Local energies of the spin-1 Ising J₁–J₂ chain with single-ion anisotropy and a field along x

Each site n ∈ ℤ has a spin Sₙ of length 1 (ħ = 1), and

H = Σₙ [−SᶻₙSᶻₙ₊₁ − SᶻₙSᶻₙ₊₂ + 2 (Sᶻₙ)² − Sˣₙ].

Bound the ground-state energy per site, e, by Barta's inequality with Jastrow functions.

Bounds are rounded outwards (lower ones down, upper ones and ⟨H⟩ up), but values after ≈ are rounded to the nearest. Gaps come from the printed bounds.

No off-diagonal element in the z basis is positive. The ground state is then nonnegative, so for any ψ > 0, e is an average of the local energy Hψ/ψ per site over configurations, and at least its minimum. For spins of length s and z component m, put ψ = φ Π √binomial(2s, s + m). A step from m to m ± 1 then contributes s ∓ m in place of a square root. In patterns, +, 0 and − are m = 1, 0 and −1.

For φ = 1 the local energy is −1 on the repeated pattern +, −0.5 on +0, 1 on +− and −1/3 on ++0, and a search of all patterns finds nothing lower than −1.

For φ = Πₙ u^((Sᶻₙ)²) v^(SᶻₙSᶻₙ₊₁), lowering Sᶻₙ multiplies φ by u^(−2Sᶻₙ + 1) v^(−Sᶻₙ₋₁ − Sᶻₙ₊₁) (with the values before the move).

pattern | local energy | at u = 8/11, v = 7/5
+ | −u⁻¹v⁻² | −0.7015
0 | −u | −0.7273
+0 | 0.5 − 0.5u⁻¹ − 0.25(uv⁻² + uv²) | −0.6366
+− | 2 − u⁻¹v² | −0.6950

Each piece of the local energy depends on at most three consecutive spins, so a configuration is a path through overlapping words, and the lowest is a cycle. The table shows a few, including the lowest from a search of them all, the pattern 0, so e ≥ −8/11 ≈ −0.7273.

For φ = Πₙ u^((Sᶻₙ)²) v^(SᶻₙSᶻₙ₊₁ + SᶻₙSᶻₙ₊₂) w^(SᶻₙSᶻₙ₊₃), lowering Sᶻₙ multiplies φ by u^(−2Sᶻₙ + 1) v^(−Sᶻₙ₋₂ − Sᶻₙ₋₁ − Sᶻₙ₊₁ − Sᶻₙ₊₂) w^(−Sᶻₙ₋₃ − Sᶻₙ₊₃).

pattern | local energy | at u = 7/13, v = 14/11, w = 15/13
+ | −u⁻¹v⁻⁴w⁻² | −0.5316
0 | −u | −0.5385
+0 | 0.5 − 0.5u⁻¹v⁻² − 0.25(uv⁻²w⁻² + uv²w²) | −0.4260
+− | 2 − u⁻¹w² | −0.4725
+++− | 2 − 0.5u⁻¹v⁻² − 0.25(u⁻¹w⁻² + u⁻¹v⁴w²) | −0.5439

With words of seven spins, the search finds no cycle below the pattern +++−, so e ≥ −0.5439.

A matrix-product state of bond dimension 32 gives e ≤ −0.426. Each row below optimizes one factor for every product of z components of its type and of even degree. The factors printed above were simplified, so a row of the same type can do better. A gap is the distance to −0.426 as a fraction of that bound's depth below the infinite-temperature energy of 4/3.

products | factors | e ≥ | gap | some lowest patterns | ⟨H⟩ in ψ | time
one site | 1 | −1 | 33% | +, 0 | 0.00001 | 0.01 s
pairs, distance ≤ 1 | 2 | −0.717 | 17% | +, 0, +− | −0.289 | 0.01 s
pairs, distance ≤ 2 | 3 | −0.550 | 7.0% | +, 0, ++− | −0.401 | 0.01 s
pairs, distance ≤ 3 | 4 | −0.538 | 6.4% | +, 0, +− | −0.404 | 0.04 s
pairs, distance ≤ 4 | 5 | −0.532 | 6.0% | +, 0, +−−−− | not computed | 0.2 s
degree ≤ 4, distance ≤ 2 | 8 | −0.460 | 1.9% | +, 0, +00 | −0.4196 | 0.03 s
degree ≤ 4, distance ≤ 3 | 17 | −0.444 | 1.0% | +, 0, +0 | −0.4246 | 0.2 s

So local energies and that state give −0.444 ≤ e ≤ −0.426. The lower bound comes from the optimized factors of the row “degree ≤ 4, distance ≤ 3”, by a separate certificate that is not printed. For comparison, locally translation-invariant density matrices on four spins give e ≥ −0.442 (0.1 s). Altogether, with those density matrices, −0.442 ≤ e ≤ −0.426.